Gap of an XYZ ferromagnet at its factorizing field on the honeycomb lattice

Spins ½ sit on the honeycomb lattice (each site has 3 neighbours). H sums a term h over the bonds: P + 3Q, where P projects on 3|↑↑⟩ − 5|↓↓⟩ and Q on the singlet. Bound the least nonzero level Δ in the limit of large tori.

All bounds are rounded outwards (lower ones down, upper ones up). The percentage width comes from the printed bounds.

In Pauli matrices, h = 1 − (33/34)XX′ − (9/17)YY′ − (1/2)ZZ′ − (2/17)(Z + Z′). The two uniform products of |↑⟩ ± (√15/5)|↓⟩ have zero energy, and overlap by 1/4 per site.

Upper bounds. Call one ground state's spin 0 and the orthogonal spin 1. Then h gives 01 the energy 33/17 and 11 the energy 2/17, with amplitude −18/17 for 01 ↔ 10 and −√15/17 for 01 ↔ 11. Waves of a few flips become orthogonal to both ground states on large tori. One flip spread evenly over all sites costs 3 × 15/17 = 45/17. The normalized uniform waves of one flip and two on bonds have the matrix [[45/17,−3√10/17], [−3√10/17,134/17]], whose lowest level gives Δ ≤ 2.59. Bloch waves of all configurations within 1, 2, 3 moves of one flip (5, 17, 66 per cell, 0.03 s) give 2.59, 2.58, 2.57, and 97.7% of the best one's weight is on single flips. Allowing up to 5 moves gains nothing in the first 3 digits.

Lower bounds come from H² ≥ γH. In H², products of disjoint bonds are ≥ 0, and adjacent ones obey {h,h′} ≥ −c(h + h′), with c set by the worse parity sector of three spins:
on ↓↑↑, ↑↓↑, ↑↑↓, ↓↓↓: h + h′ = [[60,−51,0,−15], [−51,102,−51,0], [0,−51,60,−15], [−15,0,−15,50]]/34, {h,h′} = [[459,−1530,1413,−570], [−1530,2601,−1530,765], [1413,−1530,459,−570], [−570,765,−570,625]]/578, c = 159/170
Also h ≤ h² ≤ 3h. So each bond is left with γ = 1 − 4 × 159/170 ≈ −2.7, which proves nothing.

Knabe's argument squares the star of bonds at each site, which counts each adjacent pair once and each h² twice. The star of 3 has gap ≥ 1.03 (a root of 289x³ − 2890x² + 7161x − 4626). Then each bond is left with γ = 1.03 + 1.03 − 3 ≈ −0.94, which proves nothing.
The hexagons of bonds have gap ≥ 1.508. Square each instead, correct the count of h², and pay c for the adjacent pairs left over. Then each bond is left with γ = 2 × 1.508 − 3, and Δ ≥ 0.016.

A semidefinite program instead splits H² − γH, sharing out its nearby products and each P and Q among clusters so that every cluster's operator is ≥ 0:
clusters added | shapes so far | unknown weights | Δ ≥ | seconds
three connected sites | 1 | 2 | fails (≈ −1.0) | 0.01
a site with its neighbours and all their mutual bonds | 2 | 5 | 0.825 | 0.03
loops of 6 sites | 3 | 10 | 1.77 | 0.05
all connected sets of 4 | 5 | 22 | 1.80 | 0.07
all connected sets of 5 | 9 | 66 | 1.90 | 0.1
Without the products of disjoint bonds, the last row would give 0.838.

So 1.90 ≤ Δ ≤ 2.57, a width of 26% of the upper bound.